A quantum Hall bilayer at total filling 2/3 of graphene's N = 2 Landau level, with softened Coulomb repulsion

Spin-polarized electrons, half in each of two infinite planes, are confined to graphene's N = 2 Landau level, at total filling ν = 2/3, with no tunnelling. Lengths are in magnetic lengths ℓ, and energies in e²/ℓ. The Coulomb law is softened over a length 2. The pair potential is v(r) = 1/√(r² + 4), with transform v̂(k) = 2π exp(−2k)/k. The level's form factor is F = 1 − (3/4)x + (1/16)x², with x = k². Between the layers it is v_o = v(√(r² + d²)), for separations d = 0.4, 1 and 4. We bound ε, the least interaction energy per particle less the uniform mean field, in this projected model.

Bounds are rounded outwards: lower ones and their terms down, and upper ones (the trial states' energies) up. Gaps and percentages come from the printed numbers.

A particle has on average aₘ ≥ 0 partners of relative angular momentum m in its own layer, and bₘ ≥ 0 in the other. The guiding centres Rⱼ have three nonnegative structure factors s = ⟨|Σⱼσⱼ exp(ik·Rⱼ)|²⟩/N, averaged over angles. In s₊, σ = 1 and the mean density's peak is removed; in s₋, σ = ±1 by layer; and in sₓ, σ flips the layer. With [f] = ∫s f exp(−x/2) dx, x = k² and Laguerre's Lₘ(x),

aₘ = 2/3 − 2(−1)ᵐ + ([Lₘ]₊ + [Lₘ]₋)/2, bₘ = 2/3 + ([Lₘ]₊ − [Lₘ]₋)/2, [Lₘ]ₓ = (−1)ᵐ(2 − bₘ).

The last relation holds because swapping a pair's labels is, by the statistics, swapping its positions. Likewise aₘ = 0 for even m. With U_± = F²(v̂ ± v̂_o)/(8π), ε = ε₀ + ([U₊]₊ + [U₋]₋)/2, where ε₀ = −½∫(U₊ + U₋) exp(−x/2) dx = −0.16085, rounded down. Since s ≥ 0, any W ≤ U has [W] ≤ [U], and any Y ≥ 0 has [Y] ≥ 0. A certificate is a W whose moment the constraints bound from below. Interval arithmetic proves each inequality for all x > 0.

d = 0.4. No short certificate was found that gains much.

d = 1. No short certificate was found that gains much.

d = 4.
W₊ = 0.00033425L₀ − 0.00000005L₁ + 0.0001854L₂ + 0.0002165L₃ + 0.00011775L₄ + 0.00003715L₅ = 0.000891 − 0.001677x + 0.0019129x²/2 − 0.001059x³/6 + 0.0003035x⁴/24 − 0.00003715x⁵/120 ≤ U₊
W₋ = 0.00033405L₀ + 0.00000005L₁ + 0.0001853L₂ + 0.0002166L₃ + 0.00011785L₄ + 0.00003725L₅ = 0.0008911 − 0.0016781x + 0.0019147x²/2 − 0.0010605x³/6 + 0.0003041x⁴/24 − 0.00003725x⁵/120 ≤ U₋
Y = 0.0000002L₀ − 0.0000001L₁ + 0.0000001L₂ − 0.0000001L₃ + 0.0000001L₄ − 0.0000001L₅ = 0.0000001 + 0.0000003x − 0.0000006x²/2 + 0.0000007x³/6 − 0.0000004x⁴/24 + 0.0000001x⁵/120 ≥ 0

x | 0.5 | 1 | 1.5 | 2 | 4 | 6.6 | 8.1 | 15.2
U₊ | 0.04142 | 0.00358 | 5×10⁻⁶ | 0.00067 | 0.00231 | 0.00086 | 0.00028 | 0.00043
W₊ | 0.00027 | 0.00001 | −0.00001 | 0.00014 | 0.00111 | 0.00086 | −0.00010 | 0.00039
U₋ | 0.02913 | 0.00303 | 4×10⁻⁶ | 0.00063 | 0.00227 | 0.00086 | 0.00028 | 0.00043
W₋ | 0.00027 | 0.00001 | −0.00001 | 0.00014 | 0.00111 | 0.00086 | −0.00010 | 0.00036
Y | 2×10⁻⁷ | 2×10⁻⁷ | 2×10⁻⁷ | 2×10⁻⁷ | 6×10⁻⁷ | 1×10⁻⁶ | 2×10⁻⁶ | 0.00013

So [W₊]₊ + [W₋]₋ − [Y]ₓ = 0.0015328 − 0.001782ν + 0.0000004b₀ + 0.0000002b₂ + 0.0004331a₃ + 0.0000744a₅, and ε ≥ −0.16085 + 0.00017 = −0.16068.

Upper bounds come from Hartree–Fock states. In a coherent one every electron is in the layers' even superposition, and in a staggered one each layer has its own shifted copy of the pattern.

State | d = 0.4 | d = 1 | d = 4
coherent uniform occupation | −0.1066 | −0.1041 | −0.0856
coherent stripes | −0.1529 (period 5.9) | −0.1494 (period 6) | −0.1235 (period 6.1)
coherent triangular Wigner crystal | −0.1556 (of holes) | −0.1520 (of holes) | −0.1256 (of holes)
coherent triangular crystal of 2-particle bubbles | −0.1559 (of holes) | −0.1523 (of holes) | −0.1258 (of holes)
coherent triangular crystal of 3-particle bubbles | −0.1535 (of holes) | −0.1500 (of holes) | −0.1244 (of holes)
coherent triangular crystal of 4-particle bubbles | −0.1484 (of holes) | −0.1453 (of holes) | −0.1214 (of holes)
staggered stripes | −0.1520 (period 11.2) | −0.1483 (period 7.6) | −0.1465 (period 6)
staggered triangular Wigner crystal | −0.1521 | −0.1520 | −0.1518
staggered square Wigner crystal | −0.1522 | −0.1521 | −0.1520
staggered square crystal of 2-particle bubbles | −0.1530 | −0.1528 | −0.1519

Optimized lower bounds follow, first from the pair constraints up to a given m, and last with one group of them left out.

Constraints | d = 0.4 | d = 1 | d = 4 | Time
s ≥ 0 alone | −0.1609 | −0.1609 | −0.1609 | –
m ≤ 1 | −0.1609 | −0.1609 | −0.1609 | 0.07 s
m ≤ 3 | −0.1609 | −0.1609 | −0.1609 | 0.09 s
m ≤ 5 | −0.1609 | −0.1608 | −0.1607 | 0.2 s
m ≤ 7 | −0.1609 | −0.1608 | −0.1607 | 0.2 s
m ≤ 11 | −0.1609 | −0.1608 | −0.1607 | 0.3 s
m ≤ 15 | −0.1609 | −0.1608 | −0.1607 | 0.5 s
m ≤ 19 | −0.1609 | −0.1608 | −0.1607 | 0.7 s
m ≤ 19 without the statistics' zeros | −0.1609 | −0.1608 | −0.1607 | –
m ≤ 18 without aₘ ≥ 0 | −0.1609 | −0.1609 | −0.1609 | –
m ≤ 19 without bₘ ≥ 0 | −0.1609 | −0.1608 | −0.1607 | –
m ≤ 19 without sₓ ≥ 0 | −0.1609 | −0.1608 | −0.1607 | –

With gaps relative to the best trial energy:
At d = 0.4, −0.1609 ≤ ε ≤ −0.1559 (3.2%).
At d = 1, −0.1608 ≤ ε ≤ −0.1528 (5.2%).
At d = 4, −0.16068 ≤ ε ≤ −0.1520 (5.7%).

The first amplitudes at the relaxations' optima are uncertified, and 0 means under 0.0005. They're left out for d = 0.4 and d = 1.

m | 0 | 1 | 2 | 3 | 4 | 5 | 6 | 7
pseudopotential Vₘ in a layer | 0.305 | 0.276 | 0.253 | 0.233 | 0.216 | 0.201 | 0.188 | 0.177
d = 4, Vₘ across | 0.187 | 0.178 | 0.170 | 0.163 | 0.156 | 0.150 | 0.144 | 0.139
d = 4, aₘ | 0 | 0.86 | 0 | 0 | 0 | 0 | 0 | 5.59
d = 4, bₘ | 0.05 | 1.68 | 0 | 0.61 | 2.58 | 0.18 | 0 | 0